Testing six moments of two qubits

X, Y, Z are Pauli matrices. Does any state have these means?
  (a) ⟨X₁⟩ = 0, ⟨Z₁⟩ = −0.1, ⟨X₁Z₂⟩ = 0.8, ⟨Y₁Y₂⟩ = 1, ⟨Z₁X₂⟩ = 1, ⟨Z₁Z₂⟩ = −0.6
  (b) ⟨X₁⟩ = 0, ⟨Z₁⟩ = 0, ⟨X₁Z₂⟩ = 0.6, ⟨Y₁Y₂⟩ = −1, ⟨Z₁X₂⟩ = −0.8, ⟨Z₁Z₂⟩ = 0.6
  (c) ⟨X₁⟩ = −0.2, ⟨Z₁⟩ = 0.1, ⟨X₁Z₂⟩ = −0.6, ⟨Y₁Y₂⟩ = 1, ⟨Z₁X₂⟩ = −0.6, ⟨Z₁Z₂⟩ = −0.8
  (d) ⟨X₁⟩ = 0.8, ⟨Z₁⟩ = −0.6, ⟨X₁Z₂⟩ = −0.2, ⟨Y₁Y₂⟩ = −0.2, ⟨Z₁X₂⟩ = −0.6, ⟨Z₁Z₂⟩ = 0

(a) For A = x₁ + x₂·Z₁ + x₃·iY₁ + x₄·X₁Z₂ + x₅·Y₁Y₂ with real x, every state has ⟨A†A⟩ = xᵀMx ≥ 0. Here Mᵢⱼ is the real part of ⟨Oᵢ†Oⱼ⟩, for the operators O in A:
  M₁₁ = 1; M₁₂ = ⟨Z₁⟩; M₁₃ = 0; M₁₄ = ⟨X₁Z₂⟩; M₁₅ = ⟨Y₁Y₂⟩
  M₂₂ = 1; M₂₃ = ⟨X₁⟩; M₂₄ = 0; M₂₅ = 0
  M₃₃ = 1; M₃₄ = −⟨Z₁Z₂⟩; M₃₅ = 0
  M₄₄ = 1; M₄₅ = ⟨Z₁X₂⟩
  M₅₅ = 1
With the given numbers, M = [[1, −0.1, 0, 0.8, 1], [−0.1, 1, 0, 0, 0], [0, 0, 1, 0.6, 0], [0.8, 0, 0.6, 1, 1], [1, 0, 0, 1, 1]]. No principal 2 × 2 minor is negative. Completing squares,
  10xᵀMx = (2/5)(5x₃ + 3x₄)² + (1/10)(−x₁ + 10x₂)² + 10(x₁ + x₄ + x₅)² − (1/10)(x₁ + 20x₄)² + (182/5)x₄².

The squared forms are independent, so a negative coefficient makes xᵀMx negative for some x, and no state has these means. For example, A = iY₁ − X₁Z₂ + Y₁Y₂ demands 3 + 2⟨Z₁Z₂⟩ − 2⟨Z₁X₂⟩ ≥ 0, but 3 + 2·(−0.6) − 2 = −0.2.

(b) With the given numbers, M = [[1, 0, 0, 0.6, −1], [0, 1, 0, 0, 0], [0, 0, 1, −0.6, 0], [0.6, 0, −0.6, 1, −0.8], [−1, 0, 0, −0.8, 1]]. Completing squares,
  5xᵀMx = 5x₂² + (1/5)(5x₃ − 3x₄)² + (1/5)(5x₁ + 3x₄ − 5x₅)² + (1/35)(7x₄ − 5x₅)² − (5/7)x₅².

No state has these means: A = 1 + iY₁ + X₁Z₂ + 2Y₁Y₂ demands 7 + 2⟨X₁Z₂⟩ + 4⟨Y₁Y₂⟩ − 2⟨Z₁Z₂⟩ + 4⟨Z₁X₂⟩ ≥ 0, but 7 + 2·0.6 + 4·(−1) − 2·0.6 + 4·(−0.8) = −0.2.

(c) With the given numbers, M = [[1, 0.1, 0, −0.6, 1], [0.1, 1, −0.2, 0, 0], [0, −0.2, 1, 0.8, 0], [−0.6, 0, 0.8, 1, −0.6], [1, 0, 0, −0.6, 1]]. Completing squares,
  10xᵀMx = (2/5)(−x₂ + 5x₃ + 4x₄)² + (2/5)(5x₁ − 3x₄ + 5x₅)² + (1/240)(5x₁ + 48x₂ + 8x₄)² − (1/240)(5x₁ + 8x₄)².

No state has these means: A = 3 − Z₁ − 3iY₁ + 4X₁Z₂ − Y₁Y₂ demands 36 − 6⟨Z₁⟩ + 24⟨X₁Z₂⟩ − 6⟨Y₁Y₂⟩ + 6⟨X₁⟩ + 24⟨Z₁Z₂⟩ − 8⟨Z₁X₂⟩ ≥ 0, but 36 − 6·0.1 + 24·(−0.6) − 6 + 6·(−0.2) + 24·(−0.8) − 8·(−0.6) = −0.6.

(d) With the given numbers, M = [[1, −0.6, 0, −0.2, −0.2], [−0.6, 1, 0.8, 0, 0], [0, 0.8, 1, 0, 0], [−0.2, 0, 0, 1, −0.6], [−0.2, 0, 0, −0.6, 1]]. Completing squares,
  5xᵀMx = (1/5)(4x₂ + 5x₃)² + (1/5)(−5x₁ + 3x₂)² + (1/5)(−x₁ + 5x₄ − 3x₅)² + (4/5)(−x₁ + 2x₅)² − x₁².

No state has these means: A = 2 + 3Z₁ − 2iY₁ + X₁Z₂ + Y₁Y₂ demands 19 + 12⟨Z₁⟩ + 4⟨X₁Z₂⟩ + 4⟨Y₁Y₂⟩ − 12⟨X₁⟩ + 4⟨Z₁Z₂⟩ + 2⟨Z₁X₂⟩ ≥ 0, but 19 + 12·(−0.6) + 4·(−0.2) + 4·(−0.2) − 12·0.8 + 2·(−0.6) = −0.6.